The scattering length of the potential e^(−r) + 12r²e^(−3r) in the s wave, bounded by its Born series

In the continuum in three dimensions, H = −∇² + g v(r) (ħ = 1, mass ½), with v(r) = e^(−r) + 12r²e^(−3r). At zero energy and ℓ = 0 the radial function R approaches 1 − a/r. How tightly do N Born terms confine a at g = −0.67 and g = 1.2, and what changes with v multiplied by e^(−r)?

Bounds are rounded outwards (lower ones down, upper ones up), as is the limit on the eigenvalues x, but coefficients in formulas go to the nearest. Percentages, except shares of μ, come from the printed numbers.

Expand r R = Σ(−g)ⁿfₙ from the free solution f₀ = r. Later orders are bounded and solve −fₙ₊₁″ = v fₙ with fₙ₊₁(0) = 0. Then a = m₀g − m₁g² + m₂g³ − …, with mₙ = fₙ₊₁(∞).

v f₀ = r e^(−r) + 12r³e^(−3r)
f₁ = 86/27 − (2 + r)e^(−r) − (32/27 + 8r/3 + 8r²/3 + 4r³/3)e^(−3r)
m₀ = 86/27 ≈ 3.185185
v f₁ = 86e^(−r)/27 − (2 + r)e^(−2r) + 344r²e^(−3r)/9 − (32/27 + 8r/3 + 80r²/3 + 40r³/3)e^(−4r) − (128r²/9 + 32r³ + 32r⁴ + 16r⁵)e^(−6r)
f₂ = 5033/1296 − 86e^(−r)/27 + (3/4 + r/4)e^(−2r) − (688/243 + 1376r/243 + 344r²/81)e^(−3r) + (473/432 + 133r/48 + 35r²/12 + 5r³/6)e^(−4r) + (70/243 + 106r/81 + 8r²/3 + 76r³/27 + 44r⁴/27 + 4r⁵/9)e^(−6r)
m₁ = 5033/1296 ≈ 3.883488
m₂ ≈ 5.201326, m₃ ≈ 7.047580, m₄ ≈ 9.565847, m₅ ≈ 12.98759, m₆ ≈ 17.63411

These are moments of a positive measure μ on the eigenvalues x of the Birman–Schwinger kernel K = √v (−∇²)⁻¹ √v, and a = ∫ g dμ/(1 + gx). Here Tr K = 17/9 ≈ 1.8889 and Tr K² = 3709/1944 ≈ 1.9079, which exceeds each x², so 0 < x < 1/0.72. For g > −0.72, Jensen's inequality for dμ shows that (86g/27)/(1 + 5033g/4128) is below a for repulsion and above it for attraction. For x dμ it gives a ≤ 86g/27 − (5033g²/1296)/(1 + 1.33934g). For (1 − 0.72x)dμ, whose mean is (m₁ − 0.72m₂)/(m₀ − 0.72m₁) ≈ 0.356059, it gives a ≥ 0.523204g/(1 + 0.356059g) + 2.66198g/(1 + 25g/18). With m₀m₂ − m₁² ≈ 1.4857, m₀m₃ − m₁m₂ ≈ 2.2486 and m₁m₃ − m₂² ≈ 0.31540, the two-point Gauss rule sharpens the first formula to (86g/27 + 0.937171g²)/(1 + 1.51346g + 0.212292g²). Decimals are shown rounded, while these formulas, the Born sums and the bounds use unrounded ones. The tables use such rules for N moments, fixing nodes at the ends of the range as needed (Radau, Lobatto), and gaps are relative to a as found by direct integration.

At g = −0.67 the sector has no bound state, since 0.67 < 0.72:
N | Born sum | lower | upper | gap
1 | −2.134 | −30.8 | −2.1 | 136%
2 | −3.877 | −27.3 | −11.6 | 74%
3 | −5.442 | −26.2 | −19.1 | 34%
4 | −6.862 | −25.1 | −21.080 | 19%
5 | −8.153 | −22.00 | −21.1613 | 4.0%
6 | −9.328 | −21.216 | −21.165296 | 0.24%
7 | −10.40 | −21.16636 | −21.1653711 | 0.0047%
Direct integration (uncertified) gives −21.1653730, so the four-term sum misses by 68% and the Gauss rule by 0.40%.

At g = 1.2 the series diverges, its radius being below m₀/m₁ ≈ 0.8202:
N | Born sum | lower | upper | gap
1 | 3.822 | 1.43 | 3.83 | 145%
2 | −1.770 | 1.55 | 1.726 | 11%
3 | 7.218 | 1.637 | 1.678 | 2.5%
4 | −7.396 | 1.65662 | 1.6658 | 0.55%
5 | 16.41 | 1.65699 | 1.657553 | 0.034%
6 | −22.37 | 1.6574859 | 1.657526 | 0.0024%
Direct integration (uncertified) gives 1.6574878, so the upper bound has 91% of the slack at N = 4.

With v multiplied by e^(−r):
v f₀ = r e^(−2r) + 12r³e^(−4r)
f₁ = 17/32 − (1/4 + r/4)e^(−2r) − (9/32 + 27r/32 + 9r²/8 + 3r³/4)e^(−4r)
m₀ = 17/32 = 0.53125
v f₁ = 17e^(−2r)/32 − (1/4 + r/4 − 51r²/8)e^(−4r) − (9/32 + 27r/32 + 33r²/8 + 15r³/4)e^(−6r) − (27r²/8 + 81r³/8 + 27r⁴/2 + 9r⁵)e^(−8r)
f₂ = 675455/3538944 − 17e^(−2r)/128 − (129/1024 + 49r/128 + 51r²/128)e^(−4r) + (5/108 + 175r/1152 + 7r²/32 + 5r³/48)e^(−6r) + (2835/131072 + 4293r/32768 + 729r²/2048 + 513r³/1024 + 99r⁴/256 + 9r⁵/64)e^(−8r)
m₁ = 675455/3538944 ≈ 0.1908634
m₂ ≈ 0.07340551, m₃ ≈ 0.02845757
Now Tr K = 17/32 = 0.53125, so 0 < x < 1/1.88. For g > −1.88, 0.407006g/(1 + 0.306571g) + 0.124244g/(1 + 25g/47) ≤ a ≤ 17g/32 − 0.190863g²/(1 + 0.384597g). At g = −0.67 that is −0.4726 ≤ a ≤ −0.471357, around the integrated −0.47144368, a gap of 0.26% instead of 34%. The Gauss rule (17g/32 + 0.0382960g²)/(1 + 0.431359g + 0.0168003g²) gives a ≤ −0.47144292. Numerically, the largest x is 1/2.576 instead of 1/0.7365, and its share of μ 92% instead of 88%.